The hyperfine ground state of a quantum dot with 17 nuclei

A spin 1/2, S₁, has H = Σ A S₁·I (model values, MHz) with 1 × ²⁷Al (I = 5/2, A = 20), 4 × ²⁷Al (I = 5/2, A = 8), 6 × ²⁷Al (I = 5/2, A = 4) and 6 × ⁷¹Ga (I = 3/2, A = 3). Bound the lowest energy E₀.

Bounds are rounded outwards (lower ones down, upper ones up), term by term in the sums for δ and for the coupled state. Errors come from the printed bounds.

E₀ is at least the sum of the minima of H's parts, and for spins a ≤ b a dot product lies between −a(b+1) and ab. Nucleus by nucleus, E₀ ≥ −20×(1/2)×(5/2 + 1) − 4×8×(1/2)×(5/2 + 1) − 6×4×(1/2)×(5/2 + 1) − 6×3×(1/2)×(3/2 + 1) = −155.5.

Call the groups' total spins S₂ to S₅. A star of bonds has no sign problem, so by Perron–Frobenius the ground state has each at its largest size, K = 5/2 for S₂, 4×5/2 = 10 for S₃, 6×5/2 = 15 for S₄ and 6×3/2 = 9 for S₅. Lieb–Mattis gives its total spin, S = |5/2 + 10 + 15 + 9 − 1/2| = 36. The collinear state gives E₀ ≤ −(1/2)×(20×5/2 + 8×10 + 4×15 + 3×9) = −108.5, and group by group E₀ ≥ −20×(1/2)×(5/2 + 1) − 8×(1/2)×(10 + 1) − 4×(1/2)×(15 + 1) − 3×(1/2)×(9 + 1) = −126.

Slice the couplings into nested layers, each with one coupling to a sum of spins S(…):
  12 S₁·S₂ ≥ −12×(1/2)×(5/2 + 1) = −21
  4 S₁·S(2,3) ≥ −4×(1/2)×(25/2 + 1) = −27
  S₁·S(2,3,4) ≥ −1×(1/2)×(55/2 + 1) = −14.25
  3 S₁·S(2,3,4,5) ≥ −3×(1/2)×(73/2 + 1) = −56.25
So E₀ ≥ −118.5.

For spin 1/2 and A > 0 the ground state has every group up and the central spin down, mixed with single flip-flops. Its energy is −ΣAK/2 − δ, where the secular equation reads δ = Σ A²K/(2ΣAK + 2δ − A). Here 2ΣAK = 434 and A²K = 20²×5/2 = 1000, 8²×10 = 640, 4²×15 = 240, 3²×9 = 81. The right side falls with δ, so upper and lower bounds alternate, starting from half the largest A:
  δ ≤ 10 gives δ ≥ 1000/434 + 640/446 + 240/450 + 81/451 ≥ 2.304 + 1.434 + 0.533 + 0.179 = 4.45
  δ ≥ 4.45 gives δ ≤ 1000/422.9 + 640/434.9 + 240/438.9 + 81/439.9 ≤ 2.365 + 1.472 + 0.547 + 0.185 = 4.569
  δ ≤ 4.569 gives δ ≥ 1000/423.138 + 640/435.138 + 240/439.138 + 81/440.138 ≥ 2.3632 + 1.4707 + 0.5465 + 0.184 = 4.5644
  δ ≥ 4.5644 gives δ ≤ 1000/423.1288 + 640/435.1288 + 240/439.1288 + 81/440.1288 ≤ 2.3634 + 1.4709 + 0.5466 + 0.1841 = 4.565
So E₀ ≥ −(434/4 + 4.565) = −113.065, and E₀ ≤ −113.0644.

From above, couple spins of sizes a and b to c (a ⊗ b → c), step by step. In a coupled state Sᵢ acts as gᵢS(X) (projection theorem), with g = 1 at first. Joining X to Y adds the energy G times the product S(X)·S(Y), where G = Σ A gᵢgⱼ over the bonds between them:
  Align S(2,3,4,5) to 73/2: g = 5/73 for spin 5/2, 18/73 for spin 9, 20/73 for spin 10 and 30/73 for spin 15.
  S₁ with S(2,3,4,5), 1/2 ⊗ 73/2 → 36: product (1332 − 0.75 − 1368.75)/2 = −18.75, G = 20×(5/73) + 8×(20/73) + 4×(30/73) + 3×(18/73) = 434/73, energy < −111.47.
So E₀ ≤ −111.47, with S = 36.

Diagonalizing 5 states certifies −113.0648 ≤ E₀ ≤ −113.0647 MHz. Measured from the upper end, and relative to the 4.5647 that it gains below the collinear state, the errors are 930% for nuclei, 283% for groups, 119% for layers, <0.01% for δ's lower bound on E₀ and 35% for the coupled state. At total Sᶻ = 36, ⟨Sᶻ⟩ ≈ −0.479 for S₁, 2.489 for S₂, 9.993 for S₃, 14.998 for S₄ and 8.999 for S₅.